Delsarte–Yudin bounds for 28 axes on ℝP² with the Yukawa repulsion exp(−5r)/r

N = 28 undirected axes in ℝ³ act as classical particles. Two at an angle θ have the distance r = sin θ. The energy E sums exp(−5r)/r over all 378 pairs, and E₀ is its minimum.

Bounds are rounded outwards (lower ones down, upper ones up). Gaps come from the printed bounds, and shares of the gap are rounded so that they add up.

Write exp(−5r)/r as f(t), with t = cos²θ. The zonal polynomials of ℝP² are P₁ = (3t − 1)/2, P₂ = (35t² − 30t + 3)/8, P₃ = (231t³ − 315t² + 105t − 5)/16, P₄ = (6435t⁴ − 12012t³ + 6930t² − 1260t + 35)/128, P₅ = (46189t⁵ − 109395t⁴ + 90090t³ − 30030t² + 3465t − 63)/256, … By the addition theorem, each structure factor S_k = 1 + (1/14) Σ_pairs P_k(t) is a sum of squares. For h = Σ c_k P_k,
E = 392 c₀ − 14 h(1) + Σ_pairs (f − h) + 14 Σ_(k≥1) c_k S_k,
so E₀ ≥ 392 c₀ − 14 h(1) if h ≤ f and c₁, c₂, … ≥ 0.

Where should h touch f? The uniform moments are ⟨t^j⟩ = 1/3, 1/5, 1/7, 1/9, 1/11, 1/13, … If S₁ to S_m vanished, a particle's 27 partners would have Σ t^j = 28⟨t^j⟩ − 1 = 25/3, 23/5, 3, 19/9, 17/11, 15/13, … up to j = m. Rule m, the Gauss or Radau quadrature for these sums, puts w partners at each root t of a polynomial. As f's derivatives are nonnegative, its Hermite interpolant there is an h ≤ f. Each has c_k ≥ 0, and proves E₀ ≥ 14 Σ w f. The last column is the rule's own 1 + Σ w P_(m+1)(t), which no real configuration can make negative. All entries are calculated from the unrounded t and w.
m | polynomial | t (w) | f(t) | lower bound | S_(m+1)
1 | 81t − 25 | 0.309 (27) | 0.01882 | 7.1 | −8.9
2 | t(125t − 69) | 0 (11.9), 0.552 (15.1) | 0.006738, 0.05259 | 12.23 | −6.7
3 | 385t² − 300t + 27 | 0.104 (17.32), 0.675 (9.68) | 0.009293, 0.1017 | 16.02 | −4.8
4 | t(81t² − 80t + 15) | 0 (7.4), 0.252 (12.58), 0.736 (7.02) | 0.006738, 0.01529, 0.1492 | 18.051 | −2.9
5 | 429t³ − 495t² + 135t − 5 | 0.044 (11.55), 0.350 (9.55), 0.760 (5.9) | 0.007697, 0.02203, 0.1761 | 18.739 | 0
The rule for m = 6 is the same. Rule 5 has S₇ = 7.3, S₈ = −1.9, S₉ = 0.12, S₁₀ = 0.51, S₁₁ = 0.76.

For an explicit h of degree 4, round the nodes to 0, 0.25, 0.25, 0.75, 0.75 (doubled where h is tangent). Calculated unrounded and shown to 6 decimals, f's divided differences are
order 0: 0.006738, 0.015203, 0.015203, 0.16417, 0.16417
order 1: 0.033859, 0.054021, 0.297935, 1.14919
order 2: 0.08065, 0.487827, 1.702511
order 3: 0.542902, 2.429368
order 4: 2.515288
h = 0.006738 + 0.033859t + 0.08065t(t − 0.25) + 0.542902t(t − 0.25)² + 2.515288t(t − 0.25)²(t − 0.75)
= 0.006738 − 0.070277t + 0.909638t² − 2.601207t³ + 2.515288t⁴
= 0.073115 + 0.250549 P₁ + 0.241444 P₂ + 0.145039 P₃ + 0.050032 P₄.
Here f − h = t(t − 0.25)²(t − 0.75)² f⁽⁵⁾(ξ)/120 ≥ 0, h(1) = 0.760179 and E₀ ≥ 18.01.

Rule 5 violates S₈ ≥ 0. Linear programs go further, with h ≤ f proved in interval arithmetic.
degree | k > 5 held at S_k ≈ 0 | nearest shells t (w) with w ≥ 0.01, uncertified | lower bound | next S_k ≤ −0.002 (k ≤ 20) | seconds
8 | 8 | 0.062 (9.72), 0.359 (9.17), 0.761 (5.84) | 18.766 | S₉ = −1.9 | 0.06
9 | 8, 9 | 0.164 (3.57), 0.377 (8.08), 0.763 (5.75) | 18.797 | S₁₀ = −1.4 | 0.07
10 | 8, 9, 10 | 0.27 (4.63), 0.409 (5.56), 0.764 (5.67) | 18.818 | S₁₁ = −0.27 | 0.07
11 | 8, 9, 10, 11 | 0.286 (5.07), 0.417 (4.91), 0.764 (5.66) | 18.820 | S₁₆ = −0.85 | 0.09
20 | 8, 9, 10, 11, 16, 17, 20 | 0.292 (5.05), 0.419 (4.71), 0.764 (5.66) | 18.820 | – | 0.1

The best of 1000 numerical descents has, numerically, the point group D3d, 8 kinds of site and the Delaunay coordinations 5 (×6), 6 (×22), with t from 5×10⁻⁶ to 0.812. Its verified energy gives 18.820 ≤ E₀ ≤ 19.017. Relative to the upper bound, the gap is 63% at degree 1, 36% at 2, 16% at 3, 5.1% at 4, 1.5% at 5, 1.3% at 8, 1.2% at 9, 1.0% at 10, 1.0% at 11 and 1.0% at 20.

Of the remaining gap of 0.197, Σ (f − h) supplies 56.0% (all shares are uncertified, and from unrounded values). Here the trial's pairs are assigned to the relaxed optimum's nearest shell in t:
r | partners, relaxed | partners, trial | share of gap
0.486 | 5.66 | 5.79 | 54.9%
0.762 | 4.71 | 5.57 | 1.0%
0.841 | 5.05 | 3.21 | 0.1%
0.916 | 0.49 | 1.71 | under 0.1%
0.971 | 7.59 | 6.21 | under 0.1%
0.992 | 2.72 | 3 | under 0.1%
1.000 | 0.79 | 1.5 | under 0.1%
The S_k supply 44.0%, with 9.3% from those that the next table leaves out. Forbidding P_k at degree 20 adds the last column to the relative gap. A 0 means zero within the solvers' tolerance.
k | c_k | relaxed S_k | trial S_k | share of gap | loss
1 | 0.275 | 0 | 0.0026 | 5.1% | 83%
2 | 0.271 | 0 | 0.0023 | 4.4% | 56%
3 | 0.176 | 0 | 0.0013 | 1.7% | 30%
4 | 0.0810 | 0 | 0.0074 | 4.3% | 12%
5 | 0.0217 | 0 | 0.029 | 4.5% | 3.7%
6 | 0 | 0.65 | 1.1 | 0% | 0
7 | 0 | 5.3 | 4.2 | 0% | 0
8 | 0.00450 | 0 | 0.46 | 14.7% | 0.20%

No slack term can exceed the gap, so a ground state has every r ≥ 0.31 (by interval bounds on the last f − h; the trial's least is 0.433) and S₁ ≤ 0.197/(14c₁) ≤ 0.052.